Three quarks of masses 3/2, 2 and 2 with a Coulomb strength of 0.6

In the 3D continuum (ħ = 1), with no exchange symmetry imposed, H = p₁²/3 + p₂²/4 + p₃²/4 + Σ (rᵢⱼ − 0.6/rᵢⱼ). Bound the lowest energy E at zero total momentum.

Final and intermediate bounds are rounded outwards (lower ones down, upper ones up), with their coefficients rounded in the safe direction. Gaps come from the printed numbers.

1. Sharing the kinetic energy. Each of these momenta is conjugate to its pair's separation, and is squared using p₁ + p₂ + p₃ = 0:
k₁₂ = 0.55p₁ − 0.45p₂, k₁₂² = 0.55p₁² + 0.45p₂² − 0.2475p₃²
k₁₃ = 0.55p₁ − 0.45p₃, k₁₃² = 0.55p₁² − 0.2475p₂² + 0.45p₃²
k₂₃ = p₂/2 − p₃/2, k₂₃² = −p₁²/4 + p₂²/2 + p₃²/2
The kinetic energy is at least 0.381k₁₂² + 0.381k₁₃² + 0.345k₂₃², term by term:
p₁²: 0.55·0.381 + 0.55·0.381 − (1/4)·0.345 ≤ 1/3
p₂²: 0.45·0.381 − 0.2475·0.381 + (1/2)·0.345 ≤ 1/4
p₃²: −0.2475·0.381 + 0.45·0.381 + (1/2)·0.345 ≤ 1/4

2. The pairs. H is at least the sum of three pair Hamiltonians, each its ak² plus its potential. If φu > 0 and Q = r(h − ε)(φu)/φ ≥ 0, then h ≥ ε, by Barta's inequality. The polynomial u is the series solution of Q = 0, cut off and rounded down.
As 0.381 ≥ 1/2.63, pairs 12 and 13 are each at least h/2.63, with h = −∇² − 1.578/r + 2.63r.
ε = 2.30, φ = exp(−3r): Q = −ru″ − (2 − 6r)u′ + (4.422 − 11.3r + 2.63r²)u.
Then u = 1 + 2.211r + 1.957r² + 0.8152r³ gives Q ≥ 0.001042r + 0.001154r² + 1.9792r³ − 4.0649r⁴ + 2.1439r⁵ ≥ 0, as 4.0649² ≤ 4·1.9792·2.1439.
As 0.345 ≥ 1/2.90, pair 23 is at least h/2.90, with h = −∇² − 1.74/r + 2.90r.
ε = 2.28, φ = exp(−3.1r): Q = −ru″ − (2 − 6.2r)u′ + (4.46 − 11.89r + 2.9r²)u.
Then u = 1 + 2.23r + 1.98r² + 0.814r³ gives Q ≥ 0.0018r + 0.0001r² + 1.695r³ − 3.937r⁴ + 2.360r⁵ ≥ 0, as 3.937² ≤ 4·1.695·2.360.
So E ≥ 2.30/2.63 + 2.30/2.63 + 2.28/2.90 ≥ 2.535.

3. A Gaussian. Take ψ = exp(−(3r₁₂² + 3r₁₃² + 4r₂₃²)/2), and read its coefficients as conductances, with Laplacian
L = [6, −3, −3; −3, 7, −4; −3, −4, 7].
With node 3 grounded, its inverse is [7, 3; 3, 6]/33.
The resistances Rᵢⱼ are 7 (12), 7 (13) and 6 (23), over 33. Each component of rᵢⱼ has the variance Rᵢⱼ/2, so ⟨r⟩ = 2√(R/π) and ⟨1/r⟩ = 2/√(πR), while ⟨pᵢ²⟩ = 3Lᵢᵢ/2. The kinetic energy is (3/4)(6/(3/2) + 7/2 + 7/2) = 33/4, Σ⟨1/r⟩ = 2√(33/π)·(1/√7 + 1/√7 + 1/√6) ≥ 7.5462, and Σ⟨r⟩ = 2(√7 + √7 + √6)/√(33π) ≤ 1.5206.

4. The upper bound. Stretching that state by t gives ⟨H⟩ ≤ 33/(4t²) + 1.5206t − 4.5277/t. At t = 1.77, E ≤ 2.767.

Result: 2.535 ≤ E ≤ 2.767. The gap is 8.8% of the trial state's kinetic energy, (33/4)/1.77² ≈ 2.63. Exact pair levels, which guided each ε, would give 2.614, and a basis of Gaussians gives 2.665 (both uncertified).

Second case. With no exchange symmetry imposed, H = p₁²/3 + p₂²/4 + p₃²/4 + Σ (rᵢⱼ − 1/rᵢⱼ).

1. Sharing the kinetic energy. As in the last case.

2. The pairs.
As 0.381 ≥ 1/2.63, pairs 12 and 13 are each at least h/2.63, with h = −∇² − 2.63/r + 2.63r.
ε = 0.52, φ = exp(−2.9r): Q = −ru″ − (2 − 5.8r)u′ + (3.17 − 8.93r + 2.63r²)u.
Then u = 1 + 1.585r + 0.8812r² gives Q ≥ 0.00025r + 1.4912r² − 3.7006r³ + 2.3175r⁴ ≥ 0, as 3.7006² ≤ 4·1.4912·2.3175.
As 0.345 ≥ 1/2.90, pair 23 is at least h/2.90, with h = −∇² − 2.9/r + 2.90r.
ε = 0.20, φ = exp(−3r): Q = −ru″ − (2 − 6r)u′ + (3.1 − 9.2r + 2.9r²)u.
Then u = 1 + 1.55r + 0.817r² gives Q ≥ 0.003r + 0.9767r² − 3.022r³ + 2.369r⁴ ≥ 0, as 3.022² ≤ 4·0.9767·2.369.
So E ≥ 0.52/2.63 + 0.52/2.63 + 0.20/2.90 = 3542/7627 ≥ 0.464.

3. A Gaussian. As in the last case.

4. The upper bound. Stretching that state by t gives ⟨H⟩ ≤ 33/(4t²) + 1.5206t − 7.5462/t. At t = 1.5, E ≤ 0.917.

Result: 0.464 ≤ E ≤ 0.917. The gap is 12.3% of the trial state's kinetic energy, (33/4)/1.5² ≈ 3.67. Exact pair levels would give 0.571, and a basis of Gaussians gives 0.685 (both uncertified).